Frustrating spins 1/2 on a polyhedron of 4 triangles, 2 quadrilaterals and 4 pentagons

All 12 sites have spin s = 1/2. H = Σ J Sᵢ·Sⱼ over 20 bonds:
J = 4 on 1–5, 4–5, 6–7, 6–12
J = −1 on 1–8, 2–8, 3–11, 4–11, 7–8, 8–9, 10–11, 11–12
J = x on 1–2, 2–3, 3–4, 5–6, 7–9, 8–11, 9–10, 10–12
As x rises from 0, bound the first point x* at which the ground state's total spin changes.

Bounds are rounded outwards (lower ones down, upper ones up), and the intercepts and slopes of the states' lines are rounded up. Percentages come from the printed bounds.

Write H = A + xB. For x ≤ 0, Lieb–Mattis applies to the sublattices {1,2,3,4,7…12} and {5,6}, of spins 10×1/2 = 5 and 2×1/2 = 1, so S = 4. Let E be the lowest energy with S = 4, and F that of the other 6 sectors. Certified diagonalization (<0.1 s) gives, at x = 0:
S | multiplets | energy ≥ | slope ⟨B⟩ ≤
0 | 132 | −9.089 | −1.231
1 | 297 | −9.201 | −1.115
2 | 275 | −9.385 | −0.607
3 | 154 | −9.552 | 0.257
4 | 54 | −9.705 | 1.496
5 | 11 | −3.862 | 1.853
6 | 1 | 1.999 | 2.001

Split B into solvable pieces, with S(…) summing spins:
  0.5 S₂·S(1,3) ≥ −0.5×(1/2)×(1 + 1) = −0.5; likewise S₃·S(2,4), S₉·S(7,10) and S₁₀·S(9,12)
  0.5 S₁·S₂ ≥ −0.5×(1/2)×(1/2 + 1) = −0.375; likewise S₃·S₄, S₇·S₉ and S₁₀·S₁₂
  S₅·S₆ ≥ −(1/2)×(1/2 + 1) = −0.75
  S₈·S₁₁ ≥ −(1/2)×(1/2 + 1) = −0.75
Pairs in several pieces get their full J: 2×0.5 = 1 on 1–2, 2–3 (and pairs equivalent by symmetry). So B ≥ −4×0.5 − 4×0.375 − 0.75 − 0.75 = −5. By Weyl, F ≥ −9.552 − 5x while E's state at x = 0 gives E ≤ −9.704 + 1.496x, so x* ≥ 0.152/6.496 ≥ 0.0233.

E and F are concave, so they lie above their chords and below their states' lines ⟨A⟩ + x⟨B⟩. The spin holds while one of E's lines is under F's chords, and has changed once one of F's lines is under E's chords. A coarse scan first finds the spin changed at x = 0.5, so start there.
x = 0.5: E ≥ −8.976 with line −9.684 + 1.419x, and F ≥ −9.924 (S = 1) with line −9.06 − 1.725x.
  −9.704 + 1.496x minus F's chord is −0.152 at 0 and 0.968 at 0.5, so x* ≥ 0.5×0.152/1.12 ≥ 0.067.
  S = 3's line from x = 0, −9.551 + 0.257x, minus E's chord is 0.154 at 0 and −0.4465 at 0.5, so x* ≤ 0.5×0.154/0.6005 ≤ 0.129.
x = 0.1: E ≥ −9.556 with line −9.703 + 1.482x, and F ≥ −9.527 (S = 3) with line −9.549 + 0.232x.
  [0, 0.1] is safe: at worst, at 0.1, −9.554 < −9.527.
  −9.703 + 1.482x minus F's chord is −0.0278 at 0.1 and 0.962 at 0.5, so x* ≥ 0.1 + 0.4×0.0278/0.9898 ≥ 0.111.
  −9.549 + 0.232x minus E's chord is 0.0302 at 0.1 and −0.457 at 0.5, so x* ≤ 0.1 + 0.4×0.0302/0.4872 ≤ 0.125.
x = 0.13: E ≥ −9.5112 with line −9.7031 + 1.4767x, and F ≥ −9.52 (S = 3) with line −9.549 + 0.2242x.
  −9.7031 + 1.4767x minus F's chord is −0.02843 at 0.1 and 0.008871 at 0.13, so x* ≥ 0.1 + 0.03×0.02843/0.037301 ≥ 0.1228.
  −9.549 + 0.2242x minus E's chord is 0.02942 at 0.1 and −0.008654 at 0.13, so x* ≤ 0.1 + 0.03×0.02942/0.038074 ≤ 0.1232.

So 0.1228 ≤ x* ≤ 0.1232. The width is 0.33% of the lower end, and Weyl's bound reached 19% of that end. To first order in x, S = 3 would cross at (−9.552 + 9.705)/(1.496 − 0.257) ≈ 0.123. Classical spins start to cant near 0.142. Further diagonalization finds a ground state with S = 3 at x = 0.124; S = 1 at x = 0.5; S = 0 at x = 1, 1.5, 2, 3, 5 and 10.